The lowest energy per electron in the attractive Hubbard model on a chain with hexagons and five sites per cell

Spin-½ electrons move on an infinite one-dimensional lattice with sites A, B, C, D and E in each cell. Each cell's bonds, with the far end's cell offset in brackets, are of four types:
  α: A–D, C–E
  β: B–E, A–B(1)
  γ: C–D
  δ: B–B(1)
Coordination numbers are 2 for A, C, D and E, and 4 for B.

  H = −Σ_bonds t T_ij + Σ_sites U d_i,

with T_ij = Σ_σ (c†_iσ c_jσ + h.c.), n_i = n_i↑ + n_i↓ and d_i = n_i↑ n_i↓. Here t = 1 and U = −4. What is the least x = x_c for which H + xN ≥ 0 at every electron number N? Then −x_c is the infimum of the energy per electron.

Bounds are rounded outwards (lower ones down, upper ones up), and Lanczos's values of Δ up. Percentages come from the printed bounds.

A lower bound on x_c. A pair of energy Δ shows that x_c ≥ −Δ/2. At wave number k the one-electron levels solve ε⁵ + (2 cos k)ε⁴ − 5ε³ − (6 cos k)ε² + 5ε + 4 cos k = 0. Apply c†_A↑ c†_A↓ + 4 c†_B↑ c†_B↓ + c†_E↑ c†_E↓, summed over the cells R with phase exp(ikR) at k = 0, to the empty lattice. Lanczos's recursion from this state has the diagonal elements −4, 0, −88/4999, ≈−0.022755, ≈−0.057515 and squared couplings 116/9, 4999/522, ≈9.0493, ≈8.1754. Numbers marked ≈ are rounded from exact fractions, which the later steps use. Two vectors give Δ = −2 − √(4 + 116/9) ≤ −6.1096, and further ones −6.5408, −6.6598 and −6.6942.
A larger basis has every configuration, up to translation, that H reaches in a few steps from a pair within one site. With 155 of them, the lowest Δ is about −6.705 at k = 0, −6.626 at π/6, −6.410 at π/3, −6.117 at π/2, −5.846 at 2π/3, −5.670 at 5π/6 and −5.591 at π. At k = 0 the proved bounds are:
steps | configurations | x_c is at least
1 | 17 | 3.0588
2 | 37 | 3.2734
3 | 67 | 3.3338
4 | 107 | 3.3487
6 | 205 | 3.3536
9 | 355 | 3.3538
Going on to 505 configurations adds nothing at this precision.
One electron at k = 0 has energy at most −2.8608, so x_c ≥ 2.8608, which is no better.

An upper bound. Spread the terms of one cell of H + xN over equivalent places in a cluster operator h, or in several (I, II, …). The whole is then a positive sum of symmetric copies of these, so if the empty state is lowest in each, it is an exact ground state. The table has the least x for which this was proved, with each type of term's total shared equally and with the shares optimized. In equal sharing, each of several clusters counts once for every symmetric copy that it has per cell. The equivalent sites are A ~ E and C ~ D. Sites are named by position, so B1 is site B of cell 1.
row | sites | bonds | equal weights | optimized | excess over 3.3538 | seconds
(a) | C0 D0; A0 D0; A0 B1; B0 B1 | 1γ; 1α; 1β; 1δ | 5.124 | 3.865 | 15% | 0.1
(b) | A0 C0 D0; A0 B0 B1 | 1α 1γ; 1β 1δ | 4.460 | 3.786 | 13% | 0.1
(c) | A0 C0 D0 B1; A0 B0 D0 B1 | 1α 1β 1γ; 1α 1β 1δ | 4.528 | 3.778 | 13% | 0.3
(d) | A0 B0 C0 D0 B1 | 1α 1β 1γ 1δ | 3.961 | 3.776 | 13% | 0.2
(e) | A0 B0 C0 D0 E0 B1 | 2α 2β 1γ 1δ | 3.755 | 3.755 | 12% | 0.2
(f) | A0 B0 C0 D0 E0 B1 E1 | 2α 3β 1γ 1δ | 3.738 | 3.721 | 11% | 2

Row (a), with sites numbered from 1 as listed, has bonds γ 12 in I, α 12 in II, β 12 in III and δ 12 in IV. At x = 3.87, take
  h on I = −T_12 + 2.006(n_1 + n_2)/2.
  h on II = −2 T_12 + 0.548 d_1 − 8 d_2 + 0.704 n_1 + 5.734 n_2.
  h on III = −2 T_12 − 8.548 d_1 + 0.163 d_2 + 7.036 n_1 + 0.572 n_2.
  h on IV = −T_12 − 4.163(d_1 + d_2)/2 + 3.298(n_1 + n_2)/2.
With 1, 2, … electrons the lowest levels are all positive: about 0.003, 0.006, 2.01, 4.01 on I; 0.006, 0.01, 3.27, 5.42 on II; 0.003, 0.007, 4.93, 6.83 on III; 0.65, 0.003, 1.87, 2.43 on IV. So x_c ≤ 3.87. The table's 3.865 has a separate certificate, not shown, with less rounded coefficients.

Row (b) has bonds α 13, γ 23 in I and β 13, δ 23 in II. At x = 3.79, take
  h on I = −2 T_13 − T_23 + 0.396 d_1 − 0.971 d_2 − 7.029 d_3 + 0.723 n_1 + 1.102 n_2 + 6.478 n_3.
  h on II = −2 T_13 − T_23 − 8.396 d_1 + 0.58 d_2 − 4.58 d_3 + 6.857 n_1 + 0.353 n_2 + 3.437 n_3.
The levels are all positive: about 0.004, 0.008, 0.78, 1.30, 6.42, 9.00 on I; 0.002, 0.005, 1.18, 2.41, 7.29, 8.90 on II. So x_c ≤ 3.79. The table's 3.786 has a separate certificate.

Row (e) has bonds α 14 35, β 16 25, γ 34, δ 26. At x = 3.76, take
  h = −2(T_14 + T_35)/2 − 2(T_16 + T_25)/2 − T_34 − T_26 − 8(d_1 + d_5)/2 − 4(d_2 + d_6)/2 − 8(d_3 + d_4)/2 + 7.52(n_1 + n_5)/2 + 3.76(n_2 + n_6)/2 + 7.52(n_3 + n_4)/2.
The levels are all positive: about 0.52, 0.005, 1.55, 2.00, 3.71, 4.22, 6.66, 7.98, 11.16, 12.50, 15.80, 17.60. So x_c ≤ 3.76. The table's 3.755 has a separate certificate.

Row (f) is best, and equal weights reach only 3.738. Result: 3.3538 ≤ x_c ≤ 3.721. So no larger complex can lie more than 0.3672 per electron below the best of the trial states. The upper bound comes from row (f), by a separate certificate that is not shown.